Weighted clusters for the transverse-field Ising antiferromagnet on the kagome lattice, h = 2

Spins 1/2 with Pauli matrices X, Y, Z sit on the infinite kagome lattice (3.6.3.6). Its 2D cell has three sites (A1 to A3), and A2(0,1) is A2 shifted by (0,1) cells. Each cell's six bonds are equivalent, with J = 1: A1–A2, A1–A2(0,1), A1–A3, A1–A3(−1,1), A2–A3, A2–A3(−1,0).
H = Σ J ZᵢZⱼ − h Σ Xᵢ counts each bond once, with h = 2. Bound the ground-state energy per site, e.

Bounds are rounded outwards (lower ones down, upper ones up). Gaps and percentages come from the printed numbers.

Let z be the mean of ⟨ZZ⟩ over the bonds and x that of ⟨X⟩ over the sites. Then e = 2z − 2x. A site's X term anticommutes with its half of its bonds, of norm 2. Their squares add, so e ≥ −√(2² + 2²) ≥ −2.8285.

Any state bounds e from above. These repeat a unit along the given cell vectors, perhaps with commuting or disjoint gates on top, so that interval arithmetic can evaluate them on the infinite lattice.
optimized unit | repeated by | e ≤
three unentangled spins | (1,0) (0,1) | −2 + 10⁻⁶
three spins with 6 commuting gates exp(−iθSᶻSᶻ), one a bond, in local axes | (1,0) (0,1) | −2.1861
one 12-site cluster | (2,0) (0,2) | −2.1483
one 12-site cluster joined by two 4-site gates | (2,0) (0,2) | −2.1957

For Anderson's cluster bound, spread one cell's total couplings, 6 for z and −6 for x, over the matching terms in a cluster, to make an operator W. Averaged over its symmetry copies, ⟨W⟩ = 3e in the ground state, so e ≥ λ/3 for its lowest eigenvalue λ. The weights can be tuned, and other terms added with weights that cancel over equivalent places, since neither changes that average. These are six of 45 clusters tried with tuned weights, each the best trade-off of bound and simplicity in its size range, except II, picked as a weaker contrast:
I, A1 with its four neighbours: A1, A2, A3, A2(0,1), A3(−1,1)
II, a hexagon: A1, A3, A2(1,0), A1(1,0), A3(0,1), A2(0,1)
III, a triangle with four of its six neighbours: A1, A2, A3, A1(1,−1), A3(−1,1), A2(1,0), A2(0,1)
IV, a triangle with its six neighbours: A1, A2, A3, A1(0,−1), A2(1,0), A2(0,1), A3(−1,0), A1(1,−1), A3(−1,1)
V, a triangle with its six neighbours and two further sites: A1, A2, A3, A1(1,−1), A3(−1,1), A2(1,0), A2(0,1), A1(0,−1), A3(−1,0), A2(1,−1), A2(−1,1)
VI, A1 with its four neighbours and eight further sites: A1, A2, A3, A2(0,1), A3(−1,1), A2(1,0), A3(−1,0), A3(0,1), A2(−1,1), A1(0,1), A1(0,−1), A1(1,−1), A1(−1,1)

The table has certified lower bounds on e, with the number of free weights in brackets. The gap is from a row's best bound to the best trial state's energy, relative to that energy's magnitude, 2.1957.
cluster | sites | bonds | equal weights | tuned weights | added pair terms | added three-site terms | gap | seconds
I | 5 | 6 | −2.2808 | −2.2368 (2) | −2.2207 (4) | −2.2203 (6) | 1.1% | 0.1
II | 6 | 6 | −2.5759 | none free | none free | none free | 17% | <0.1
III | 7 | 9 | −2.2698 | −2.2190 (7) | −2.2069 (21) | −2.2066 (69) | 0.50% | 0.8
IV | 9 | 12 | −2.2640 | −2.2098 (3) | −2.2067 (7) | −2.2066 (23) | 0.50% | 0.7
V | 11 | 14 | −2.2908 | −2.2091 (12) | −2.2037 (68) | not run | 0.36% | 21
VI | 13 | 18 | −2.2579 | −2.2056 (7) | −2.2016 (45) | not run | 0.27% | 22
On VI, tuned weights close 84% of the gap from −2.2579 and added pair terms 6.4%. The 5 sites of I beat the 6 of II by 0.3556.

Number the sites of IV from 1 to 9. Each row's terms share its weight evenly.
for | terms | equal weight | mean in a ground state of that W | tuned weight
z | 1–2, 1–3, 2–3 | 1.5 | −0.226 | 3
z | 1–6, 1–9, 2–4, 2–7, 3–5, 3–8 | 3 | −0.225 | 2.6
z | 4–7, 5–8, 6–9 | 1.5 | −0.205 | 0.4
x | 1, 2, 3 | −2 | 0.867 | −5.7
x | 4, 5, 6, 7, 8, 9 | −4 | 0.934 | −0.3
Equal weights let x be 0.867 on site 1 but 0.934 on the equivalent site 4. Tuning gives these two terms the weights −1.9 and −0.050, and both means become 0.915 in a mixture of the tuned W's lowest states. With these rounded weights, interval Cholesky factorization proves W ≥ −6.6294, so e ≥ −2.2098.

That optimum still tells apart operators that the lattice makes equivalent. Added terms equalize the set below, the best of up to four tried, using two of the four further free weights.
added terms | mean beforehand | weight
Y₁Y₂, Y₁Y₃, Y₂Y₃ | 0.191 | −0.26
Y₁Y₆, Y₁Y₉, Y₂Y₇, Y₂Y₄, Y₃Y₅, Y₃Y₈ | 0.185 | 0.11
Y₄Y₇, Y₆Y₉, Y₅Y₈ | 0.291 | 0.15
The five earlier weights are now 2.51, 2.9, 0.59, −5.6, −0.4. With this rounding, W ≥ −6.6203, so e ≥ −2.2068, a gain of 0.003. The table's −2.2067 comes from a separate certificate, with all seven free weights tuned to seven decimals.

The best lower bound is the table's entry for VI with added pair terms, whose certificate isn't printed. So −2.2016 ≤ e ≤ −2.1957, which is 0.1957 to 0.2016 below the unentangled state's −2. Diagonalizing 12 sites with periods (2,−2) (1,1) gives an uncertified −2.2036, which the lower bound rules out for the infinite lattice.
uncertified mean | optimum of cluster VI | best trial state | difference × coefficient in e
z | −0.1813 | −0.1727 | 0.0172
x | 0.9194 | 0.9252 | −0.0116
The last column adds up to 0.0056, which differs from cluster VI's gap of 0.0059 owing to rounding.

Retuning cluster V, without added terms, at other values of h gives these bounds, beside its uncertified means:
h | e ≥ | z | x
0.5 | −0.9657 | −0.31 | 0.69
1 | −1.3403 | −0.27 | 0.80
1.5 | −1.7611 | −0.23 | 0.87
2.5 | −2.6735 | −0.16 | 0.94
3 | −3.1480 | −0.14 | 0.96
4 | −4.1140 | −0.11 | 0.97
Used as a trial state at another h, the original ground state has energy e + (−x)(h − 2), which can't be below that row's bound. Since e ≤ −2.1957, h = 3 gives x ≤ (−3.1480 + 2.1957)/(−1) ≤ 0.953 and h = 1.5 gives x ≥ (−1.7611 + 2.1957)/0.5 ≥ 0.869.